Density-matrix bounds for difluorovinylidene (C₂F₂) as the C1–F1 bond stretches, (6e, 6o)

The model geometry is planar C2v, with these bond lengths in Å: C1–F1, C1–F2 1.30; C1–C2 1.35. Angle: F1–C1–F2 114°. From there C1–F1 is set to r = 1.1, 1.3, 1.6, 1.9, 2.2, 2.6 and 3.2 Å, the pieces moving rigidly. At each point H is the Coulomb Hamiltonian of 6 electrons in the 6 natural orbitals of a ¹A′ CASSCF/STO-3G solution, with 12 inner orbitals (10 a′, 2 a″) kept full. This finite model is defined by its integrals in double precision, and its lower bounds say nothing about the continuum.

Orbitals at 1.3 Å (Cs labels; main atomic weights):
1 (a′): σ(C1–F1); F1 2p 66%, C1 2p 26%
2 (a′): on C2; C2 2s 72%, C2 2p 27%
3 (a″): π(C1–C2); C2 2p 52%, C1 2p 43%
4 (a″): π*(C1–C2); C2 2p 48%, C1 2p 45%
5 (a′): C2 2p
6 (a′): σ*(C1–F1); C1 2p 39%, F1 2p 28%, C1 2s 21%

E(r) is H's lowest singlet eigenvalue, in millihartree (mEh) from −270.674 hartree. The correlation energy will mean its depth below the restricted Hartree–Fock solution of H that is reached from Φ, the closed-shell determinant of these orbitals with most weight in that state. How do the lower bounds hold up along this path, and do MP2 or coupled cluster fall below them?

Energy bounds are rounded outwards (lower ones down, upper ones up), and MP2, CCSD and CCSD(T) energies towards E. The bounds' gaps, and the percentages that follow, come from the printed numbers.

⟨H⟩ is linear in the one- and two-electron density matrices (the moments), so its minimum under conditions that every state obeys is a lower bound, here certified in interval arithmetic. The minimizing moments are called the optimum. With annihilators a, occupations n = a†a and their total N, ⟨B†B⟩ ≥ 0 for any linear combination B of monomials aa (D), a†a† (Q) or a†a (G). For aaa (T1) or a†aa (T2), the three-electron terms cancel in ⟨B†B + BB†⟩ ≥ 0. The moments are spin-invariant, and obey the sum rules ⟨X(N − 6)⟩ = ⟨XS_z⟩ = 0 for X = 1 or a†a.

Full CI gives the trial state Ψ (¹A′), which is numerically exact, so the gaps below are the lower bounds' own slack.
r | natural occupations | weight of Φ | correlation energy | E ≤
1.1 Å | 1.99 1.93 1.89 0.11 0.07 0.01 | 0.91 | 71.8 | 37.339
1.3 Å | 1.98 1.93 1.89 0.12 0.07 0.02 | 0.90 | 84.1 | −84.562
1.6 Å | 1.93 1.90 1.88 0.12 0.10 0.06 | 0.87 | 115 | −77.859
1.9 Å | 1.91 1.88 1.66 0.34 0.12 0.09 | 0.74 | 168 | −29.142
2.2 Å | 1.86 1.84 1.27 0.74 0.15 0.14 | 0.54 | 248 | −11.72
2.6 Å | 1.85 1.81 1.08 0.93 0.18 0.15 | 0.44 | 341 | −10.96
3.2 Å | 1.85 1.80 1.02 1.00 0.19 0.15 | 0.28 | 412 | −11.13

Lower bounds, with each gap as a share of the correlation energy:
r | DQ | DQG | DQG+T1 | DQG+T1+T2
1.1 Å | −190 (317%) | 32.53 (6.7%) | 36.490 (1.2%) | 37.273 (0.092%)
1.3 Å | −676 (703%) | −92.29 (9.2%) | −86.242 (2.0%) | −84.680 (0.14%)
1.6 Å | −921 (733%) | −91.30 (12%) | −81.51 (3.2%) | −78.290 (0.37%)
1.9 Å | −956 (552%) | −52.4 (14%) | −36.76 (4.5%) | −30.843 (1.0%)
2.2 Å | −913 (363%) | −35.1 (9.4%) | −20.14 (3.4%) | −13.89 (0.88%)
2.6 Å | −880 (255%) | −33.1 (6.5%) | −18.17 (2.1%) | −13.18 (0.65%)
3.2 Å | −837 (200%) | −33.0 (5.3%) | −17.95 (1.7%) | −13.33 (0.53%)
mean seconds | 0.05 | 0.08 | 0.1 | 0.7

Next is the DQG optimum, uncertified. An eigenvalue is the least value of a condition's mean square over B with coefficients of norm 1 (– if above −10⁻⁵).
r | DQG gap | largest difference from Ψ's occupations | T1 eigenvalue | T2 eigenvalue | gap closed by T1
1.1 Å | 4.809 | 0.012 | −0.0085 | −0.013 | 82%
1.3 Å | 7.728 | 0.016 | −0.013 | −0.020 | 78%
1.6 Å | 13.441 | 0.033 | −0.021 | −0.029 | 73%
1.9 Å | 23.258 | 0.055 | −0.042 | −0.053 | 67%
2.2 Å | 23.38 | 0.071 | −0.051 | −0.058 | 64%
2.6 Å | 22.14 | 0.082 | −0.052 | −0.056 | 67%
3.2 Å | 21.87 | 0.081 | −0.051 | −0.055 | 69%

At 1.3 Å, Ψ has the leading weights |222000⟩ 0.901, |220200⟩ 0.053, |202020⟩ 0.030 (digits are occupations of that point's natural orbitals, in order). The DQG optimum violates T1, for example on orbitals 2 [on C2], 3 [π(C1–C2)] and 4 [π*(C1–C2)]. Take B₁ = a₄↑a₂↓a₂↑ and B₂ = a₄↑a₃↓a₃↑ (braces are anticommutators).
rounded mean of | Ψ | DQG
{B₁†, B₁} = n₂↑n₂↓n₄↑ + (1−n₂↑)(1−n₂↓)(1−n₄↑) = 1 − n₂↑ − n₂↓ − n₄↑ + n₂↑n₂↓ + n₂↑n₄↑ + n₂↓n₄↑ | 0.085 | 0.067
{B₂†, B₂} = n₃↑n₃↓n₄↑ + (1−n₃↑)(1−n₃↓)(1−n₄↑) | 0.002 | −0.001
{B₁†, B₂} = [n₄↑ + (1−n₄↑)]a†₂↑a†₂↓a₃↓a₃↑ = a†₂↑a†₂↓a₃↓a₃↑ | 0.012 | 0.026
The last column's −0.001 for B₂ is already impossible, and the cross term makes it worse. For B = B₁ − 2B₂, ⟨B†B + BB†⟩ = 0.067 − 4×0.001 − 4×0.026 = −0.041, against 0.045 in Ψ. Alone, this 2×2 block gives E ≥ −91.38, closing 12% of the gap.

That optimum also violates T2, for example on orbitals 3 [π(C1–C2)], 4 [π*(C1–C2)] and 5 [C2 2p]. Take B₁ = a†₄↓a₅↑a₃↑ and B₂ = a†₅↓a₄↑a₃↑.
rounded mean of | Ψ | DQG
{B₁†, B₁} = n₃↑(1−n₄↓)n₅↑ + (1−n₃↑)n₄↓(1−n₅↑) = n₄↓ − n₃↑n₄↓ + n₃↑n₅↑ − n₄↓n₅↑ | 0.085 | 0.068
{B₂†, B₂} = n₃↑n₄↑(1−n₅↓) + (1−n₃↑)(1−n₄↑)n₅↓ | 0.002 | −0.001
{B₁†, B₂} = −[n₃↑ + (1−n₃↑)]a†₅↑a†₅↓a₄↓a₄↑ = −a†₅↑a†₅↓a₄↓a₄↑ | −0.010 | −0.026
The last column's −0.001 for B₂ is already impossible, and the cross term makes it worse. For B = B₁ + 2B₂, ⟨B†B + BB†⟩ = 0.068 − 4×0.001 − 4×0.026 = −0.040, against 0.053 in Ψ. Alone, this 2×2 block gives E ≥ −91.64, closing 8.4% of the gap.

At 2.2 Å, where the DQG gap is largest in mEh, Ψ has the leading weights |222000⟩ 0.539, |220200⟩ 0.300, |211110⟩ 0.026. The DQG optimum violates T1, for example on orbitals 1 [π(C1–C2)] and 6 [π*(C1–C2)]. For B = a₆↑a₁↓a₁↑, {B†, B} = n₁↑n₁↓n₆↑ + (1−n₁↑)(1−n₁↓)(1−n₆↑) = 1 − n₁↑ − n₁↓ − n₆↑ + n₁↑n₁↓ + n₁↑n₆↑ + n₁↓n₆↑ has the mean 0.004 in Ψ, but −0.016 in that optimum. Alone, this inequality gives E ≥ −34.9, closing 0.9% of the gap.

That optimum also violates T2, for example on orbitals 1 [π(C1–C2)], 2 [nonbonding] and 4 [σ*(C1–F1)]. Take B₁ = a†₂↓a₄↑a₁↑ and B₂ = a†₂↓a₂↑a₁↑.
rounded mean of | Ψ | DQG
{B₁†, B₁} = n₁↑(1−n₂↓)n₄↑ + (1−n₁↑)n₂↓(1−n₄↑) = n₂↓ − n₁↑n₂↓ + n₁↑n₄↑ − n₂↓n₄↑ | 0.046 | 0.036
{B₂†, B₂} = n₁↑n₂↑(1−n₂↓) + (1−n₁↑)(1−n₂↑)n₂↓ | 0.020 | −0.001
{B₁†, B₂} = [n₁↑(1−n₂↓) − (1−n₁↑)n₂↓]a†₄↑a₂↑ = (n₁↑ − n₂↓)a†₄↑a₂↑ | −0.011 | −0.022
The last column's −0.001 for B₂ is already impossible, and the cross term makes it worse. For B = B₁ + 2B₂, ⟨B†B + BB†⟩ = 0.036 − 4×0.001 − 4×0.022 = −0.056, against 0.082 in Ψ. Alone, this 2×2 block gives E ≥ −34.9, closing 0.9% of the gap.

At 3.2 Å, Ψ has the leading weights |222000⟩ 0.278, |221100⟩ 0.274, |220200⟩ 0.271. The DQG optimum violates T1, for example on orbitals 1 [π(C1–C2)] and 6 [π*(C1–C2)]. For B = a₆↑a₁↓a₁↑, {B†, B} = n₁↑n₁↓n₆↑ + (1−n₁↑)(1−n₁↓)(1−n₆↑) = 1 − n₁↑ − n₁↓ − n₆↑ + n₁↑n₁↓ + n₁↑n₆↑ + n₁↓n₆↑ has the mean 0.004 in Ψ, but −0.015 in that optimum. Alone, this inequality, the better of two tried, gives E ≥ −32.5, closing 2.3% of the gap.

MP2, CCSD (iterated from the CISD amplitudes) and CCSD(T) are floating-point values for the same H, on the restricted Hartree–Fock solution that Φ relaxes to. A value below a lower bound is marked with the first rung that shows it. Unmarked values lie above E.
r | HOMO–LUMO gap (hartree) | MP2 | CCSD | CCSD(T)
1.1 Å | 0.51 | 69.5 | 37.512 | 37.458
1.3 Å | 0.52 | −47.5 | −84.29 | −84.404
1.6 Å | 0.51 | −27.5 | −77.00 | −77.56
1.9 Å | 0.46 | 48.6 | −26.0 | −28.84
2.2 Å | 0.38 | 108.6 | −5.0 | −15.3 < DQG+T1+T2
2.6 Å | 0.27 | 134.4 | −0.6 | −22.0 < DQG+T1
3.2 Å | 0.17 | 79.8 | 1.2 | −28.7 < DQG+T1
CCSD(T) is below this H's exact energy at 2.2 Å, 2.6 Å and 3.2 Å, at 3.2 Å by at least −13.33 − (−28.7) = 15.37 mEh (3.7% of the correlation energy).

One point's lower bound and another's upper bound enclose E(3.2 Å) − E(1.3 Å), which the trial energies put at 73.432.
conditions | at least | at most | width over that
DQG | −33.0 − (−84.562) = 51.562 | −11.13 − (−92.29) = 81.16 | 40%
DQG+T1 | −17.95 − (−84.562) = 66.612 | −11.13 − (−86.242) = 75.112 | 12%
DQG+T1+T2 | −13.33 − (−84.562) = 71.232 | −11.13 − (−84.680) = 73.55 | 3.2%
DQG+T1 proves that 1.3 Å is the lowest of these points in this orbital space, whereas DQG cannot rule out 1.6 Å.